Bounds on ground-state correlations in the spinless t–V model on the Tasaki square lattice at n = 1/3

Spinless fermions move on an infinite two-dimensional lattice with sites A, B and C in each cell. Each cell's bonds, with the far end's cell offset in brackets, are of two types:
  α (base): A–A(1,0), A–A(0,1), with t = 1
  β (teeth): A–B, A–C, B–A(1,0), C–A(0,1), with t = 2
Coordination numbers are 8 for A, and 2 for B and C.

  H = Σ_bonds [−t T_ij + V n_i n_j],

with T_ij = c†_i c_j + h.c. and n_i = c†_i c_i. Here V = 3. There are n = 1/3 fermions per site, or 1 per cell, and e is the ground-state energy per site. What can be proved about ⟨n(A00) n(B00)⟩ and ⟨T(A00,A01)⟩ and about other local means, in any ground state averaged over the translations and point symmetries of H? Sites are named by position, so B10 is site B of cell (1,0).

Bounds and proved ranges are rounded outwards (lower ends down, upper ends up). Percentages and ratios come from the printed numbers.

The state's expectation values (moments) have the given density, and obey four more kinds of constraint. Minimizing and maximizing a mean over all symmetric moments that do so is a semidefinite program, whose dual certifies the range.

Positivity: ⟨O†O⟩ ≥ 0 for every O on one bond, and for all linear combinations of the following. Operators are taken from windows: those of radius 0 to 3, counted in bonds, around the site B00 hold 1, 3, 15 and 41 sites. The largest supplies c_i. That of radius 2 supplies n_i; c†_i c_j; c_i c_j; ñ_i c_j. Here a pair i, j is a bond; ñ_i = n_i − ½. Adjoints are included. Positivity is also imposed for all O on the sites A00 B00 A01 B01 A10 A11. These involve 528 moments and give e ≥ −0.9333.

Energy: a ground state lies below every trial state. Uncorrelated sites, filled at random, have energy 2/3. A Hartree–Fock state with about equal densities on equivalent sites gives e ≤ −0.8646. Separate strips holding 8/9 of the bonds, in matrix-product states of bond dimension 50, give e ≤ −0.8334. So the moments' energy is held below −0.8646.

Stationarity: ⟨[H, O]⟩ = 0 for every number-conserving O. A search among O of low degree gave nine independent equations with no new moments, raising the bound to −0.9328. An example follows.
O = c†_i c_j − h.c., with i = B10, j = A10, gives after merging equivalent terms
  −4⟨n(A10)⟩ + 4⟨n(B10)⟩ + ⟨T(A10,B10)⟩ + 4⟨T(B10,C10)⟩ − 2⟨T(A10,A11)⟩ + 2⟨T(B10,A11)⟩ + ⟨T(A00,B10)⟩ + 2⟨T(B00,B10)⟩ − 6⟨n(B10) T(A10,C10)⟩ − 6⟨n(A11) T(A10,B10)⟩ − 3⟨n(A00) T(A10,B10)⟩ − 3⟨n(B00) T(A10,B10)⟩ = 0.
Without stationarity, the moments found at the lowest and highest ⟨n(A00) n(B00)⟩ make it 0.45 and −0.76.

Stability: the state is a ground state of H − μN for some chemical potential μ, so ⟨O†[H − μN, O]⟩ ≥ 0. This is imposed for linear combinations of one-site operators from the window of radius 2. Since μ is unknown, they have to conserve N. For Hermitian O it is the sum rule ⟨[O, [H, O]]⟩ ≥ 0:
  O = n(A00) gives 8⟨T(A00,B00)⟩ + 4⟨T(A00,A01)⟩ ≥ 0.

The table has the proved ranges as constraints are added, and then as some are weakened again.
constraints | ⟨n(A00) n(B00)⟩ | ⟨T(A00,A01)⟩ | seconds
single bonds and energy | 0.000 to 0.169 | −1.000 to 1.000 | <0.1
positivity and energy | 0.003 to 0.059 | 0.009 to 0.226 | 2
+ stationarity | 0.005 to 0.056 | 0.036 to 0.181 | 2
+ stability | 0.005 to 0.056 | 0.036 to 0.181 | 2
no energy ceiling | 0.000 to 0.334 | −0.322 to 0.445 | 2
no energy ceiling and no stability | 0.000 to 0.334 | −0.445 to 0.445 | 1
For ⟨n(A00) n(B00)⟩, stationarity narrows the range by 8.9%. With no ceiling it is 6.5 times as wide. For ⟨T(A00,A01)⟩, stationarity narrows the range by 33%. With no ceiling it is 5.3 times as wide, and there stability cuts 14% of the range.

With all constraints, the proved ranges are these, beside uncertified values.
mean | bonds apart | proved range | best trial state
⟨n(B00)⟩ | 0 | 0.349 to 0.390 | 0.377
⟨n(A00)⟩ | 0 | 0.221 to 0.302 | 0.245
⟨T(A00,A01)⟩ | 1 | 0.036 to 0.181 | 0.117
⟨T(A00,B00)⟩ | 1 | 0.333 to 0.425 | 0.412
⟨T(A00,A20)⟩ | 2 | −0.114 to 0.113 | −0.003
⟨T(A00,B10)⟩ | 2 | −0.126 to 0.115 | −0.019
⟨T(A00,C10)⟩ | 2 | −0.076 to 0.055 | −0.020
⟨T(B00,C00)⟩ | 2 | −0.061 to 0.300 | 0.242
⟨T(A00,A11)⟩ | 2 | −0.091 to 0.084 | −0.006
⟨n(A00) n(B00)⟩ | 1 | 0.005 to 0.056 | 0.050
⟨n(A00) n(A01)⟩ | 1 | 0.018 to 0.094 | 0.057
⟨n(A00) n(B10)⟩ | 2 | 0.014 to 0.208 | 0.092
⟨n(A00) n(A20)⟩ | 2 | 0.000 to 0.181 | 0.060
⟨n(B00) n(B10)⟩ | 2 | 0.000 to 0.302 | 0.137
⟨n(A00) n(A11)⟩ | 2 | 0.005 to 0.164 | 0.060
⟨n(A00) n(C10)⟩ | 2 | 0.034 to 0.173 | 0.092

The ranges prove, for instance, ⟨n(B00)⟩ > ⟨n(A00)⟩ and ⟨T(A00,B00)⟩ > ⟨T(A00,A01)⟩. The energy itself is known to 4.5% of the 1.5313 gained over the uncorrelated sites: −0.9328 ≤ e ≤ −0.8646.